# Completing a square for each off-diagonal term: one C–F σ bond and one lone pair of difluorocarbene with its C–F3 bond stretched to 1.50 Å

Difluorocarbene (CF₂, SMILES F[C]F, with its heavy atoms numbered from the left), with its C–F3 bond stretched from 1.30 to 1.50 Å. We keep 4 electrons in 3 localized RHF/6-31G* orbitals, and freeze the other 20. Filled in the mean field: 1 = σ(C–F3), 2 = p(F3). Empty: 3 = σ*(C–F3). Only the repulsion integrals that round to at least 20 millihartree in size are kept, and the mean field of the others is included in h.

H = Σ h_pq E_pq + ½ Σ (pq|rs) (E_pq E_rs − δ_qr E_ps), where E_pq = a†_p↑ a_q↑ + a†_p↓ a_q↓. It is defined by these rounded integrals, in units of 10 millihartree, with h_pq = h_qp and (pq|rs) = (qp|rs) = (rs|pq). Any others are zero.
h11 = −329, h22 = −296, h33 = −182, h13 = 53
(11|11) = 88, (11|22) = 74, (11|33) = 65, (22|22) = 89, (22|33) = 52, (33|33) = 62
(12|12) = 6, (13|13) = 17, (23|23) = 2
(11|13) = −15, (22|13) = −20
(12|23) = −3

Proved bounds are rounded outwards, the gaps between them come from the printed numbers, and a number after “at most” is rounded up. Means, estimates and other approximate numbers below are rounded one at a time, so a list of them can miss its exact total in the last digit, and one that shows as zero may just be small. The bounds and gains that are used to compare choices come from unrounded coefficients, so a proof with rounded ones can differ from them. Choices that are combined are tuned again together, so their gains do not simply add.

The aim is to bound the lowest energy E with two up and two down electrons from below, by using the Cauchy–Schwarz inequality to trade every term that moves electrons for terms that only count them.

## A trial state

H is small enough to diagonalize numerically, so we use the ground state and its energy to choose a short trial state, allowing up to nine configurations and 30 determinants in all. For an upper bound, mix these configurations, where |220⟩ means a†_1↑ a†_1↓ a†_2↑ a†_2↓ acting on the vacuum, and so on:
φ1 = |220⟩
φ2 = |022⟩
The determinant |220⟩ has the energy −2·329 − 2·296 + 88 + 89 + 4·74 − 2·6 = −789. By the Slater–Condon rules, the lower triangle of ⟨φi|H + 789|φj⟩ is
φ1: 0
φ2: 17, 188
Take ψ = 100 φ1 − 9 φ2. Then ⟨ψ|H + 789|ψ⟩ = −15372 and ⟨ψ|ψ⟩ = 10081, so E ≤ −789 − 15372/10081 ≤ −790.52.

## The terms to pay for

Write a1 = a_1↑ and b1 = a_1↓, x1 = a1†a1 and y1 = b1†b1 for their occupations, x1′ = 1 − x1, and so on. Let D be the part of H that is diagonal in these occupations. The ground state can be taken even or odd under reversing all spins. Then a term and its mirror image have the same mean, so we add their coefficients, and we average over each determinant and its mirror image. Measured from −789, D has the values
|220⟩ 0, |2↑↓⟩ 48, |↑2↓⟩ 84, |202⟩ 143, |↑↓2⟩ 151, |022⟩ 188

The amplitude of a single hop can depend on the other occupations. Wherever the hop can act, we can rewrite it by using x + x′ = 1 and the fixed numbers of electrons: the x′ add up to 1 and the y′ add up to 1. We choose the form whose pieces will be cheapest, which usually means factors that are rarely 1 in ψ:
a3†a1: 106 − 30 y1 − 34 x2 − 40 y2 becomes 32 y1′ + 42 y2′ + 2 y3′

The rest of H is then Σ t (X + X†), with these terms.

| term | X | t | 2t ⟨X⟩ in ψ |
| --- | --- | --- | --- |
| 1 | a1†b2†b1a2 | 6 | 0.00 |
| 2 | a1†b3†b2a2 | −6 | 0.00 |
| 3 | a1†b3†b1a3 | 17 | 0.00 |
| 4 | a2†b2†b1a1 | 6 | 0.00 |
| 5 | a2†b3†b2a1 | −6 | 0.00 |
| 6 | a2†b3†b2a3 | 2 | 0.00 |
| 7 | a3†b3†b1a1 | 17 | −3.04 |
| 8 | a3†b3†b2a2 | 2 | 0.00 |
| 9 | y1′a3†a1 | 32 | 0.00 |
| 10 | y2′a3†a1 | 42 | 0.00 |
| 11 | y3′a3†a1 | 2 | 0.00 |

## Choosing how to factor each term

If X = ±A†B, and α and β are positive with αβ ≥ t², then
α A†A + β B†B + t (X + X†) = (αA ± tB)†(αA ± tB)/α + (β − t²/α) B†B ≥ 0.
So the term can be traded for −α A†A − β B†B, which is diagonal. In a state where these two have the means p and q, the best ratio is α/β = q/p, and the trade costs 2|t| √(pq). We want the factoring with the smallest pq, among those with at most two fermion operators in each factor. To estimate p and q, use ψ, adding 0.001 to the probability of every determinant, without normalizing again, so that none is free.

Term 3, a1†b3†b1a3:
(b3a1)†(b1a3): ⟨x1y3⟩ ≈ 0.004 and ⟨x3y1⟩ ≈ 0.004, which costs about 0.14
−(b1†a1)†(b3†a3): ⟨x1y1′⟩ ≈ 0.002 and ⟨x3y3′⟩ ≈ 0.002, which costs about 0.07
(a3†a1)†(b3†b1): ⟨x1x3′⟩ ≈ 0.995 and ⟨y1y3′⟩ ≈ 0.995, which costs about 33.83
(b1†b3)†(a1†a3): ⟨y1′y3⟩ ≈ 0.01103 and ⟨x1′x3⟩ ≈ 0.01103, which costs about 0.38
−(a3†b3)†(a1†b1): ⟨x3′y3⟩ ≈ 0.002 and ⟨x1′y1⟩ ≈ 0.002, which costs about 0.07
(a3†b1†)†(a1†b3†): ⟨x3′y1′⟩ ≈ 0.001 and ⟨x1′y3′⟩ ≈ 0.001, which costs about 0.03
Take (a3†b1†)†(a1†b3†).

Term 7, a3†b3†b1a1:
(b3a3)†(b1a1): ⟨x3y3⟩ ≈ 0.012 and ⟨x1y1⟩ ≈ 0.996, which costs about 3.72
−(b1†a3)†(b3†a1): ⟨x3y1′⟩ ≈ 0.010035 and ⟨x1y3′⟩ ≈ 0.993965, which costs about 3.40
(a1†a3)†(b3†b1): ⟨x1′x3⟩ ≈ 0.011 and ⟨y1y3′⟩ ≈ 0.995, which costs about 3.56
(b1†b3)†(a3†a1): ⟨y1′y3⟩ ≈ 0.011 and ⟨x1x3′⟩ ≈ 0.995, which costs about 3.56
−(a1†b3)†(a3†b1): ⟨x1′y3⟩ ≈ 0.010035 and ⟨x3′y1⟩ ≈ 0.993965, which costs about 3.40
(a1†b1†)†(a3†b3†): ⟨x1′y1′⟩ ≈ 0.00903 and ⟨x3′y3′⟩ ≈ 0.99297, which costs about 3.22
Take (a1†b1†)†(a3†b3†).

Term 9, y1′a3†a1:
(b1†a3)†(b1†a1): ⟨x3y1′⟩ ≈ 0.010 and ⟨x1y1′⟩ ≈ 0.002, which costs about 0.29
−(a1†b1†)†(a3†b1†): ⟨x1′y1′⟩ ≈ 0.009 and ⟨x3′y1′⟩ ≈ 0.001, which costs about 0.19
(y1′)†(a3†a1): ⟨y1′⟩ ≈ 0.011035 and ⟨x1x3′⟩ ≈ 0.994965, which costs about 6.71
(a1†a3)†(y1′): ⟨x1′x3⟩ ≈ 0.01103 and ⟨y1′⟩ ≈ 0.01103, which costs about 0.71
Take −(a1†b1†)†(a3†b1†).

Term 10, y2′a3†a1:
(b2†a3)†(b2†a1): ⟨x3y2′⟩ ≈ 0.002 and ⟨x1y2′⟩ ≈ 0.002, which costs about 0.17
−(a1†b2†)†(a3†b2†): ⟨x1′y2′⟩ ≈ 0.001 and ⟨x3′y2′⟩ ≈ 0.001, which costs about 0.08
(y2′)†(a3†a1): ⟨y2′⟩ ≈ 0.003 and ⟨x1x3′⟩ ≈ 0.995, which costs about 4.59
(a1†a3)†(y2′): ⟨x1′x3⟩ ≈ 0.011 and ⟨y2′⟩ ≈ 0.003, which costs about 0.48
Take −(a1†b2†)†(a3†b2†).

## Balancing the squares

Factor the other terms by the same rule. The bound will be the lowest value of what is left of D, so no determinant may be lowered too far. Each proof is tuned with a small margin for rounding and a slight preference for small α and β, which can lower its bound a little. With the ratios that suit ψ, |↑2↓⟩ would be left at about −15.6. Shifting the ratios numerically, to make the lowest value as high as possible, gives these.

| term | t | X | α A†A | β B†B | slack in ψ |
| --- | --- | --- | --- | --- | --- |
| 1 | 6 | (a2†b1†)†(a1†b2†) | 6 x2′y1′ | 6 x1′y2′ | 0.00 |
| 2 | −6 | (a2†b2†)†(a1†b3†) | 11.7 x2′y2′ | 3.08 x1′y3′ | 0.00 |
| 3 | 17 | (a3†b1†)†(a1†b3†) | 17 x3′y1′ | 17 x1′y3′ | 0.00 |
| 4 | 6 | (a1†b1†)†(a2†b2†) | 1.21 x1′y1′ | 29.8 x2′y2′ | 0.01 |
| 5 | −6 | (a1†b2†)†(a2†b3†) | 6 x1′y2′ | 6 x2′y3′ | 0.00 |
| 6 | 2 | (a3†b2†)†(a2†b3†) | 2 x3′y2′ | 2 x2′y3′ | 0.00 |
| 7 | 17 | (a1†b1†)†(a3†b3†) | 175 x1′y1′ | 1.66 x3′y3′ | 0.02 |
| 8 | 2 | (a2†b2†)†(a3†b3†) | 102 x2′y2′ | 0.04 x3′y3′ | 0.04 |
| 9 | 32 | −(a1†b1†)†(a3†b1†) | 12.58 x1′y1′ | 81.4 x3′y1′ | 0.10 |
| 10 | 42 | −(a1†b2†)†(a3†b2†) | 42 x1′y2′ | 42 x3′y2′ | 0.00 |
| 11 | 2 | −(a1†b3†)†(a3†b3†) | 52 x1′y3′ | 0.08 x3′y3′ | 0.08 |

What is left of D is
|220⟩ −1.78, |2↑↓⟩ 22, |↑2↓⟩ −1.24, |202⟩ −0.5, |↑↓2⟩ 121, |022⟩ −0.79
Its lowest value gives E ≥ −789 − 1.78 = −790.78. That is at most 0.26 below the upper bound. The slacks in the table account for 0.25, and determinants that are left above the lowest for 0.01.

## Looking for better squares

No ratios can do much better with these squares, because they can't rule out a mixture of determinants with about these probabilities, each including its mirror image, in which the terms lower the energy by as much as the squares allow:
|220⟩ 0.988, |↑2↓⟩ 0.0028, |202⟩ 0.00037, |022⟩ 0.0092
These are rounded, and any under 0.000001 are left out, so they may not add up to exactly 1.

A new square can help only if it rules that mixture out.
- Another factoring can help only if its pq is smaller for the mixture.
- Putting 1 = a†a + aa† between A† and B, for any spin orbital, gives factors with one more fermion operator, which lower fewer determinants.
- A square of two products lets its term lower the energy, whatever its sign in ψ. If the term doesn't really lower the energy, add a third product that cancels the other two on ψ. Its cross terms change other terms' coefficients.

For each term, we scan all the other factorings, and all the ways to insert 1 just once in its present factoring, to find which cost least for the mixture. We also scan the terms' factors for a third product that cancels well. The candidates are the most promising few of each kind, judged by their costs and by the terms' signs in ψ.

With the best unrounded ratios, the squares so far give about −790.76. Here are the candidates that the scan picks, with costs from the unrounded probabilities, and each with the rise from that when all the ratios are balanced again (computed, not proved).
1. Factor some of term 1 as −(b1†a1)†(b2†a2). Its cost for the mixture goes from 0.00 to 0.00. Rise: 0.00.
2. Factor some of term 3 as −(b1†a1)†(b3†a3). Its cost for the mixture goes from 0.05 to 0.05. Rise: 0.00.
3. Square a1†b1† + a2†b2† + 0.09 a3†b3† for term 4. That term's full cost for the mixture is 0.02, and it contributes 0.00 in ψ. Rise: 0.04.
4. Square a1†b1† − a3†b1† + 0.09 a3†b3† for term 9. That term's full cost for the mixture is 0.23, and it contributes 0.00 in ψ. Rise: 0.18.
We add them in turn, largest rise first, and keep up to four that each gain more than 0.03 plus 6% of the gap to the upper bound, both alone and on top of those already kept. If together they close less than 15% of that gap, we keep none.
Take candidate 4, for a bound of about −790.58.

We scan again, and try three candidates, but none adds enough to keep. The best would raise the bound by about 0.03 (computed, not proved).

## The improved proof

With |A|² = A†A, subtract
32|a1†b1† − a3†b1† + 0.09 a3†b3†|², which takes 32 x1′y1′ + 32 x3′y1′ + 0.2592 x3′y3′ from D
That leaves t = 14.12 for term 7, t = 0 for term 9 and t = −0.88 for term 11.

| term | t | X | α A†A | β B†B | slack in ψ |
| --- | --- | --- | --- | --- | --- |
| 1 | 6 | (a2†b1†)†(a1†b2†) | 6 x2′y1′ | 6 x1′y2′ | 0.00 |
| 2 | −6 | (a2†b2†)†(a1†b3†) | 3.37 x2′y2′ | 10.7 x1′y3′ | 0.00 |
| 3 | 17 | (a3†b1†)†(a1†b3†) | 17 x3′y1′ | 17 x1′y3′ | 0.00 |
| 4 | 6 | (a1†b1†)†(a2†b2†) | 1.2 x1′y1′ | 30 x2′y2′ | 0.01 |
| 5 | −6 | (a1†b2†)†(a2†b3†) | 6 x1′y2′ | 6 x2′y3′ | 0.00 |
| 6 | 2 | (a3†b2†)†(a2†b3†) | 2 x3′y2′ | 2 x2′y3′ | 0.00 |
| 7 | 14.12 | (a1†b1†)†(a3†b3†) | 155 x1′y1′ | 1.29 x3′y3′ | 0.00 |
| 8 | 2 | (a2†b2†)†(a3†b3†) | 110 x2′y2′ | 0.04 x3′y3′ | 0.04 |
| 10 | 42 | −(a1†b2†)†(a3†b2†) | 42 x1′y2′ | 42 x3′y2′ | 0.00 |
| 11 | −0.88 | −(a1†b3†)†(a3†b3†) | 87 x1′y3′ | 0.01 x3′y3′ | 0.01 |

What is left of D is
|220⟩ −1.5992, |2↑↓⟩ 22, |↑2↓⟩ 2.15, |202⟩ −0.37, |↑↓2⟩ 121, |022⟩ −0.2
Its lowest value gives E ≥ −789 − 1.5992 = −790.5992. That is at most 0.08 below the upper bound. The slacks in the table account for 0.06, the squares of three products for 0.00, and determinants that are left above the lowest for 0.01. Rounding accounts for the remaining 0.01.

## Result

So, rounding outwards, −790.60 ≤ E ≤ −790.52 is proved for this Hamiltonian. The window is 0.08 wide (about 0.80 millihartree), against the 1.52 by which the upper bound lies below the lowest determinant. Diagonalizing in floating point gives E ≈ −790.54, which isn't part of the proof.

# The same method for the π electrons of the molecule B=CCl with its C–B–H4 angle at 95°

The molecule CH₂BCl (SMILES B=CCl), with its C–B–H4 angle set to 95°. Bond lengths in Å: B–C 1.39. We keep 4 electrons in 3 localized RHF/6-31G orbitals, and freeze the other 26. Filled in the mean field: 1 = p(Cl), 2 = π(B–C). Empty: 3 = π*(B–C). Only the repulsion integrals that round to at least 20 millihartree in size are kept, and the mean field of the others is included in h.

H = Σ h_pq E_pq + ½ Σ (pq|rs) (E_pq E_rs − δ_qr E_ps), where E_pq = a†_p↑ a_q↑ + a†_p↓ a_q↓. It is defined by these rounded integrals, in units of 10 millihartree, with h_pq = h_qp and (pq|rs) = (qp|rs) = (rs|pq). Any others are zero.
h11 = −143, h22 = −127, h33 = −96, h12 = −7, h13 = −1, h23 = 14
(11|11) = 52, (11|22) = 23, (11|33) = 22, (22|22) = 44, (22|33) = 42, (33|33) = 44
(23|23) = 12
(11|13) = 4, (11|23) = −4, (22|13) = −2, (22|23) = −5, (33|13) = −3, (33|23) = −2
(12|23) = −2

The aim is to bound the lowest energy E with two up and two down electrons from below, by using the Cauchy–Schwarz inequality to trade every term that moves electrons for terms that only count them.

## A trial state

H is small enough to diagonalize numerically, so we use the ground state and its energy to choose a short trial state, allowing up to nine configurations and 30 determinants in all. For an upper bound, mix these configurations, where |↑↓2⟩ means a†_1↑ a†_2↓ a†_3↑ a†_3↓ acting on the vacuum, and so on:
φ1 = |220⟩
φ2 = |202⟩
φ3 = |↑↓2⟩ − |↓↑2⟩
The determinant |220⟩ has the energy −2·143 − 2·127 + 52 + 44 + 4·23 = −352. By the Slater–Condon rules, the lower triangle of ⟨φi|H + 352|φj⟩ is
φ1: 0
φ2: 12, 58
φ3: 0, −14, 146
Take ψ = 50 φ1 − 10 φ2 − φ3. Then ⟨ψ|H + 352|ψ⟩ = −6334 and ⟨ψ|ψ⟩ = 2602, so E ≤ −352 − 6334/2602 ≤ −354.43.

## The terms to pay for

The ground state can be taken even or odd under reversing all spins. Then a term and its mirror image have the same mean, so we add their coefficients, and we average over each determinant and its mirror image. Measured from −352, D has the values
|220⟩ 0, |2↑↓⟩ 27, |↑2↓⟩ 43, |202⟩ 58, |↑↓2⟩ 73, |022⟩ 138

The amplitude of a single hop can depend on the other occupations. Wherever the hop can act, we can rewrite it by using x + x′ = 1 and the fixed numbers of electrons: the x′ add up to 1 and the y′ add up to 1. We choose the form whose pieces will be cheapest, which usually means factors that are rarely 1 in ψ:
a2†a1: −14 becomes −14 y1′ − 14 y2′ − 14 y3′
a3†a1: −2 + 8 y1 − 4 y2 − 6 y3 becomes −12 y1′ + 2 y3′
a3†a2: 28 − 8 x1 − 8 y1 − 10 y2 − 4 y3 becomes 6 y1′ + 8 y2′ + 2 y3′

The rest of H is then Σ t (X + X†), with these terms.

| term | X | t | 2t ⟨X⟩ in ψ |
| --- | --- | --- | --- |
| 1 | a1†b3†b2a2 | −4 | 0.00 |
| 2 | a2†b3†b2a1 | −4 | 0.00 |
| 3 | a2†b3†b2a3 | 12 | 0.00 |
| 4 | a3†b3†b2a2 | 12 | −4.61 |
| 5 | y1′a2†a1 | −14 | 0.00 |
| 6 | y2′a2†a1 | −14 | −0.11 |
| 7 | y3′a2†a1 | −14 | 0.00 |
| 8 | y1′a3†a1 | −12 | 0.00 |
| 9 | y3′a3†a1 | 2 | 0.00 |
| 10 | y1′a3†a2 | 6 | 0.00 |
| 11 | y2′a3†a2 | 8 | 0.00 |
| 12 | y3′a3†a2 | 2 | 0.00 |

## Choosing how to factor each term

Term 3, a2†b3†b2a3:
(b3a2)†(b2a3): ⟨x2y3⟩ ≈ 0.0044 and ⟨x3y2⟩ ≈ 0.0044, which costs about 0.11
−(b2†a2)†(b3†a3): ⟨x2y2′⟩ ≈ 0.002 and ⟨x3y3′⟩ ≈ 0.002, which costs about 0.05
(a3†a2)†(b3†b2): ⟨x2x3′⟩ ≈ 0.9638 and ⟨y2y3′⟩ ≈ 0.9638, which costs about 23.13
(b2†b3)†(a2†a3): ⟨y2′y3⟩ ≈ 0.0418 and ⟨x2′x3⟩ ≈ 0.0418, which costs about 1.00
−(a3†b3)†(a2†b2): ⟨x3′y3⟩ ≈ 0.002 and ⟨x2′y2⟩ ≈ 0.002, which costs about 0.05
(a3†b2†)†(a2†b3†): ⟨x3′y2′⟩ ≈ 0.001 and ⟨x2′y3′⟩ ≈ 0.001, which costs about 0.02
Take (a3†b2†)†(a2†b3†).

Term 4, a3†b3†b2a2:
(b3a3)†(b2a2): ⟨x3y3⟩ ≈ 0.0432 and ⟨x2y2⟩ ≈ 0.9648, which costs about 4.90
−(b2†a3)†(b3†a2): ⟨x3y2′⟩ ≈ 0.0408 and ⟨x2y3′⟩ ≈ 0.9628, which costs about 4.76
(a2†a3)†(b3†b2): ⟨x2′x3⟩ ≈ 0.0418 and ⟨y2y3′⟩ ≈ 0.9638, which costs about 4.82
(b2†b3)†(a3†a2): ⟨y2′y3⟩ ≈ 0.0418 and ⟨x2x3′⟩ ≈ 0.9638, which costs about 4.82
−(a2†b3)†(a3†b2): ⟨x2′y3⟩ ≈ 0.0408 and ⟨x3′y2⟩ ≈ 0.9628, which costs about 4.76
(a2†b2†)†(a3†b3†): ⟨x2′y2′⟩ ≈ 0.0394 and ⟨x3′y3′⟩ ≈ 0.9618, which costs about 4.67
Take (a2†b2†)†(a3†b3†).

Term 6, y2′a2†a1:
(b2†a2)†(b2†a1): ⟨x2y2′⟩ ≈ 0.00238 and ⟨x1y2′⟩ ≈ 0.04043, which costs about 0.27
−(a1†b2†)†(a2†b2†): ⟨x1′y2′⟩ ≈ 0.0014 and ⟨x2′y2′⟩ ≈ 0.0394, which costs about 0.21
(y2′)†(a2†a1): ⟨y2′⟩ ≈ 0.0418 and ⟨x1x2′⟩ ≈ 0.0418, which costs about 1.17
(a1†a2)†(y2′): ⟨x1′x2⟩ ≈ 0.0034 and ⟨y2′⟩ ≈ 0.0418, which costs about 0.33
Take −(a1†b2†)†(a2†b2†).

Term 7, y3′a2†a1:
(b3†a2)†(b3†a1): ⟨x2y3′⟩ ≈ 0.963 and ⟨x1y3′⟩ ≈ 0.963, which costs about 26.96
−(a1†b3†)†(a2†b3†): ⟨x1′y3′⟩ ≈ 0.001 and ⟨x2′y3′⟩ ≈ 0.001, which costs about 0.03
(y3′)†(a2†a1): ⟨y3′⟩ ≈ 0.9638 and ⟨x1x2′⟩ ≈ 0.0418, which costs about 5.62
(a1†a2)†(y3′): ⟨x1′x2⟩ ≈ 0.0034 and ⟨y3′⟩ ≈ 0.9638, which costs about 1.60
Take −(a1†b3†)†(a2†b3†).

## Balancing the squares

Factor the other terms by the same rule. With the ratios that suit ψ, |2↑↓⟩ would be left at about −50.5. Shifting the ratios numerically, to make the lowest value as high as possible, gives these.

| term | t | X | α A†A | β B†B | slack in ψ |
| --- | --- | --- | --- | --- | --- |
| 1 | −4 | (a2†b2†)†(a1†b3†) | 0.98 x2′y2′ | 16.4 x1′y3′ | 0.04 |
| 2 | −4 | (a1†b2†)†(a2†b3†) | 19 x1′y2′ | 0.85 x2′y3′ | 0.01 |
| 3 | 12 | (a3†b2†)†(a2†b3†) | 12 x3′y2′ | 12 x2′y3′ | 0.00 |
| 4 | 12 | (a2†b2†)†(a3†b3†) | 53.5 x2′y2′ | 2.7 x3′y3′ | 0.04 |
| 5 | −14 | −(a1†b1†)†(a2†b1†) | 36.4 x1′y1′ | 5.39 x2′y1′ | 0.00 |
| 6 | −14 | −(a1†b2†)†(a2†b2†) | 115 x1′y2′ | 1.71 x2′y2′ | 0.00 |
| 7 | −14 | −(a1†b3†)†(a2†b3†) | 33.3 x1′y3′ | 5.89 x2′y3′ | 0.00 |
| 8 | −12 | −(a1†b1†)†(a3†b1†) | 62.5 x1′y1′ | 2.31 x3′y1′ | 0.00 |
| 9 | 2 | −(a1†b3†)†(a3†b3†) | 36 x1′y3′ | 0.12 x3′y3′ | 0.12 |
| 10 | 6 | −(a2†b1†)†(a3†b1†) | 12 x2′y1′ | 3 x3′y1′ | 0.00 |
| 11 | 8 | −(a2†b2†)†(a3†b2†) | 4.64 x2′y2′ | 13.8 x3′y2′ | 0.18 |
| 12 | 2 | −(a2†b3†)†(a3†b3†) | 15 x2′y3′ | 0.27 x3′y3′ | 0.26 |

What is left of D is
|220⟩ −3.09, |2↑↓⟩ −2.77, |↑2↓⟩ −2.505, |202⟩ −2.83, |↑↓2⟩ −2.695, |022⟩ 39.1
Its lowest value gives E ≥ −352 − 3.09 = −355.09. That is at most 0.66 below the upper bound. The slacks in the table account for 0.65, and determinants that are left above the lowest for 0.01.

## Looking for better squares

No ratios can do much better with these squares, because they can't rule out a mixture of determinants with about these probabilities, each including its mirror image, in which the terms lower the energy by as much as the squares allow:
|220⟩ 0.917, |2↑↓⟩ 0.030, |↑2↓⟩ 0.0053, |202⟩ 0.046, |↑↓2⟩ 0.0013, |022⟩ 0.000048
These are rounded, and any under 0.000001 are left out, so they may not add up to exactly 1.

With the best unrounded ratios, the squares so far give about −355.04. Here are the candidates that the scan picks, with costs from the unrounded probabilities, and each with the rise from that when all the ratios are balanced again (computed, not proved).
1. Factor some of term 1 as −(a2†b3)†(a1†b2). Its cost for the mixture goes from 0.09 to 0.09. Rise: 0.00.
2. Square a2†b2† − a1†b3† + 0.2 a3†b3† for term 1. That term's full cost for the mixture is 0.09, and it contributes 0.00 in ψ. Rise: 0.13.
3. Square a1†b2† − a2†b3† + 0.1 a2†b2† for term 2. That term's full cost for the mixture is 0.03, and it contributes 0.00 in ψ. Rise: 0.00.
4. Factor some of term 10 as (b1†a3)†(b1†a2). Its cost for the mixture goes from 0.02 to 0.02. Rise: 0.00.
5. Square a2†b2† − a3†b2† + 0.2 a3†b3† for term 11. That term's full cost for the mixture is 0.42, and it contributes 0.00 in ψ. Rise: 0.48.
Take candidates 2 and 5, for a bound of about −354.47.

We scan again, and try four candidates, but none raises the bound by as much as 0.01 (computed, not proved).

## The improved proof

With |A|² = A†A, subtract
8|a2†b2† − a3†b2† + 0.2 a3†b3†|², which takes 8 x2′y2′ + 8 x3′y2′ + 0.32 x3′y3′ from D
4|a2†b2† − a1†b3† + 0.2 a3†b3†|², which takes 4 x2′y2′ + 4 x1′y3′ + 0.16 x3′y3′ from D
That leaves t = 0 for term 1, t = 9.6 for term 4, t = 1.2 for term 9, t = 0 for term 11 and t = 0.4 for term 12.

| term | t | X | α A†A | β B†B | slack in ψ |
| --- | --- | --- | --- | --- | --- |
| 2 | −4 | (a1†b2†)†(a2†b3†) | 5.42 x1′y2′ | 2.96 x2′y3′ | 0.00 |
| 3 | 12 | (a3†b2†)†(a2†b3†) | 12 x3′y2′ | 12 x2′y3′ | 0.00 |
| 4 | 9.6 | (a2†b2†)†(a3†b3†) | 46.8 x2′y2′ | 1.97 x3′y3′ | 0.00 |
| 5 | −14 | −(a1†b1†)†(a2†b1†) | 29.6 x1′y1′ | 6.63 x2′y1′ | 0.00 |
| 6 | −14 | −(a1†b2†)†(a2†b2†) | 132 x1′y2′ | 1.49 x2′y2′ | 0.00 |
| 7 | −14 | −(a1†b3†)†(a2†b3†) | 19.1 x1′y3′ | 10.27 x2′y3′ | 0.00 |
| 8 | −12 | −(a1†b1†)†(a3†b1†) | 25.2 x1′y1′ | 5.72 x3′y1′ | 0.00 |
| 9 | 1.2 | −(a1†b3†)†(a3†b3†) | 55 x1′y3′ | 0.03 x3′y3′ | 0.03 |
| 10 | 6 | −(a2†b1†)†(a3†b1†) | 5.97 x2′y1′ | 6.04 x3′y1′ | 0.00 |
| 12 | 0.4 | −(a2†b3†)†(a3†b3†) | 13 x2′y3′ | 0.02 x3′y3′ | 0.02 |

What is left of D is
|220⟩ −2.5, |2↑↓⟩ −2.115, |↑2↓⟩ −1.93, |202⟩ −2.29, |↑↓2⟩ −2.01, |022⟩ 83.2
Its lowest value gives E ≥ −352 − 2.5 = −354.5. That is at most 0.07 below the upper bound. The slacks in the table account for 0.05, the squares of three products for 0.00, and determinants that are left above the lowest for 0.01. Rounding accounts for the remaining 0.01.

## Result

So −354.50 ≤ E ≤ −354.43 is proved for this Hamiltonian. The window is 0.07 wide (about 0.70 millihartree), against the 2.43 by which the upper bound lies below the lowest determinant. Diagonalizing in floating point gives E ≈ −354.46, which isn't part of the proof.